The transverse-field Ising model on a tetrahedron with a bridging site beside each edge, at Γ = 1.5

With Pauli matrices on 10 sites, H = C − Γ Σ Xᵢ and C = Σ J ZᵢZⱼ over 18 bonds:
J = 1 on 1–2, 1–3, 1–4, 1–5, 1–6, 1–7, 2–3, 2–4, 2–5, 2–8, 2–9, 3–4, 3–6, 3–8, 3–10, 4–7, 4–9, 4–10
Bound the lowest energy E₀.

Bounds are rounded outwards (lower ones down, upper ones up), and the values g(b) are rounded down before they are summed. Errors come from the printed bounds.

C is least, −6, in 162 configurations, such as {2…7} down, which frustrates 2–3, 2–4, 2–5, 3–4, 3–6, 4–7. So −6 − 10×1.5 = −21 ≤ E₀ ≤ −15, the energy with every X = 1. Give each site half of its bonds' energy, of size at most ½Σ|J|. Xᵢ anticommutes with that, so E₀ ≥ −6×√(1.5² + 1²) − 4×√(1.5² + 3²) ≥ −24.234. That ignores frustration. Sharing out only 0.25C, and bounding the rest by C's minimum, E₀ ≥ −0.75×6 − 6×√(1.5² + 0.25²) − 4×√(1.5² + 0.75²) ≥ −20.333.

No off-diagonal element is positive, so E₀ ≥ min Hψ/ψ over configurations, for any ψ > 0 (Barta). Take ψ = r^(C/2) with r = 0.804. If flipping site i raises C by 2bᵢ, then Hψ/ψ = Σ g(bᵢ) with g(b) = −b/2 − 1.5×0.804ᵇ, which is at least −3.406 at b = 6, −2.627 at 4, −1.97 at 2, −1.5 at 0, −1.321 at −2, −1.59 at −4, −2.554 at −6. The worst configuration at each value of C:
C | configurations | down spins of the worst | Hψ/ψ
−6 | 162 | {2…7} | g(6) + 3g(2) + 6g(0) ≥ −18.316
−2 | 396 | {4,5,6} | g(6) + 2g(2) + 4g(0) + 3g(−2) ≥ −17.309
2 | 318 | {3,5} | g(6) + g(2) + 3g(0) + 4g(−2) + g(−4) ≥ −16.75
6 | 104 | {1} | g(6) + 3g(0) + 3g(−2) + 3g(−4) ≥ −16.639
10 | 30 | {5,6} | 2g(2) + 5g(−2) + 2g(−4) + g(−6) ≥ −16.279
14 | 12 | {5} | g(2) + 5g(−2) + 2g(−4) + 2g(−6) ≥ −16.863
18 | 2 | {} | 6g(−2) + 4g(−6) ≥ −18.142
So Barta's bound is E₀ ≥ −18.316.

The eigenvector certifies −17.13067 ≤ E₀ ≤ −17.13066. It has mean X ≈ 0.90, and weight ≈ 0.55 on the 162 minima of C. Optimized Barta and Rayleigh bounds, with sizes counted after symmetry, and errors from that upper end relative to the 2.13066 that it gains below −15:
  log ψ ∝ C (1 parameter): −18.306 (55%) and −17.084 (2.2%)
  a weight per bond (2 parameters): −18.200 (50%) and −17.090 (1.9%)
  + ZᵢZⱼ at distance 2 (4 parameters): −17.447 (15%) and −17.1270 (0.17%)
  + all ZᵢZⱼ (5 parameters): −17.381 (12%) and −17.1287 (0.092%)
  + any function of each bᵢ (9 parameters): −17.199 (3.2%) and −17.13043 (0.011%)
Minimizing ⟨H⟩ subject only to ⟨O†O⟩ ≥ 0 needs no enumeration. It gives −17.326 (9.2%; 17 moments) with O spanned by 1 and single Paulis, −17.326 (9.2%; 32 moments) with bond ZZ too and −17.1351 (0.21%; 143 moments, 0.2 s) with all bond strings.

The two simple lower bounds at other fields, each retuned, with wC shared out among the sites and the rest bounded by C's minimum:
Γ | w | anticommutation ≥ | r | Barta ≥ | E₀ ≤
0.25 | 0.05 | −8.40 | 0.6 | −7.79 | −7.36
1 | 0.15 | −15.56 | 0.757 | −13.91 | −12.81
3 | 0.45 | −34.67 | 0.875 | −32.25 | −31.22
10 | 1 | −102.07 | 0.9543 | −100.88 | −100.41